Three electrons in a quartic double well, in one dimension

Three electrons (ħ = m = 1) move in the continuum on the whole line, in the potential v(x) = 0.25x⁴ − 2x². They have the softened Coulomb repulsion w(r) = 1/√(r² + 0.25). E is the lowest doublet, and E′ the lowest quartet.

Bounds, including those on v, orbital energies and Onsager's cost, are rounded outwards (lower ones down, upper ones up). Gaps and the percentage recovered come from the printed numbers.

Cutting the line at ±5 with Neumann conditions can only lower E, and v ≥ 106.250 outside. With one, two or three electrons out there, their repulsion dropped and the rest bounded as below, the energy is at least −5.037 + 106.250 = 101.213, −2.662 + 2 × 106.250 = 209.838 or 3 × 106.250 = 318.750. So a lower bound for |x| < 5 holds on the whole line, up to 101.213.

Inside the cuts, orbitals 1 to 7 have energies of at least −2.662, −2.652, −0.511, −0.181, 1.169, 2.364, 3.835. Dropping w gives E ≥ −2 × 2.662 − 2.652 = −7.976.

Onsager: w is positive definite, so the three electrons with countercharges 1.1, 0.3 and 1.1 at −2, 0 and 2 have energy ≥ 0, self-terms included. In place of their repulsion, v gains 1.1w(|x + 2|) + 0.3w(|x|) + 1.1w(|x − 2|), at a cost of ½(3 + 1.1² + 0.3² + 1.1²)w(0) + 0.66w(2) + 1.21w(4) ≤ 6.131. The new levels inside the cuts give E ≥ −2 × 0.470 − 0.448 − 6.131 = −7.519, recovering 23% of w's effect (about 1.98).

A preliminary trial state gives E ≤ −5.99. Bazley's inequality w ≥ P[P(w + c)⁻¹P]⁻¹P − c holds for any projection P and shift c > 0. If P keeps the orbital products with energy under the cutoff −5.99 + 3c, all others stay at or above −5.99, and a finite matrix gives the bound. Projected singly, the pairs in the orbitals (1,1,2), even or odd under exchange, would trade means for harmonic means:
pair | number | ⟨w⟩ | 1/⟨1/(w + 0.05)⟩ − 0.05
(1,1) even | 1 | 0.869 | 0.470
(1,2) odd | 1.5 | 0.871 − 0.593 ≈ 0.278 | 0.270
(1,2) even | 0.5 | 0.871 + 0.593 ≈ 1.464 | 1.322
First order is about −7.976 + 0.869 + 1.5 × 0.278 + 0.5 × 1.464 ≈ −5.958. The cutoff −5.84 keeps two doublets and gives −6.112. The best trial state's main configurations in the first eight orbitals have these uncertified weights.
orbitals | energy | in that matrix's lowest state | in the best trial state
(1,1,2) | −2 × 2.662 − 2.652 = −7.976 | 1.0000 | 0.9910
(1,2,3) | −2.662 − 2.652 − 0.511 = −5.825 | left out | 0.0022
(1,2,5) | −2.662 − 2.652 + 1.169 = −4.145 | left out | 0.0018
(1,3,4) | −2.662 − 0.511 − 0.181 = −3.354 | left out | 0.0013
(2,3,3) | −2.652 − 2 × 0.511 = −3.674 | left out | 0.0008
(2,4,4) | −2.652 − 2 × 0.181 = −3.014 | left out | 0.0006
(1,2,7) | −2.662 − 2.652 + 3.835 = −1.479 | left out | 0.0006
all others | – | under 0.0005 | 0.0017

Rayleigh–Ritz with walls at ±5 gives upper bounds, and gaps are relative to w's effect, 1.98.
c | cutoff | Neumann states | lower | upper | gap | time
0.05 | −5.84 | 2 | −6.12 | −5.95 | 8.6% | 50 ms
0.7 | −3.89 | 14 | −6.043 | −5.967 | 3.8% | 60 ms
2 | 0.01 | 50 | −6.000 | −5.988 | 0.61% | 60 ms
5 | 9.01 | 226 | −5.9925 | −5.9913 | 0.061% | 0.11 s
10 | 24.01 | 775 | −5.99173 | −5.99162 | 0.0056% | 0.65 s
At the fixed cutoff 9.01, c = 0.25 gives −5.99623, c = 2.5 gives −5.99315, c = 5 gives −5.99243 and c = 5.5 gives only the omitted states' 9.01 − 3 × 5.5 = −7.49. Altogether −5.99173 ≤ E ≤ −5.99162.

The same method encloses the other state.
state | bound without w (inside the cuts) | main orbitals and weight | lower | upper | minus E
lowest quartet | −5.825 | (1,2,3), 99% | −4.350245 | −4.350233 | [1.641375, 1.641497]

Other repulsions give:
w | E | E′ − E
0.1/√(r² + 0.25) | [−7.77319, −7.77316] | [2.09901, 2.09906]
0.25/√(r² + 0.25) | [−7.47227, −7.47221] | [2.02122, 2.02130]
0.5/√(r² + 0.25) | [−6.97420, −6.97405] | [1.89273, 1.89291]
1.5/√(r² + 0.25) | [−5.03007, −5.02954] | [1.39957, 1.40018]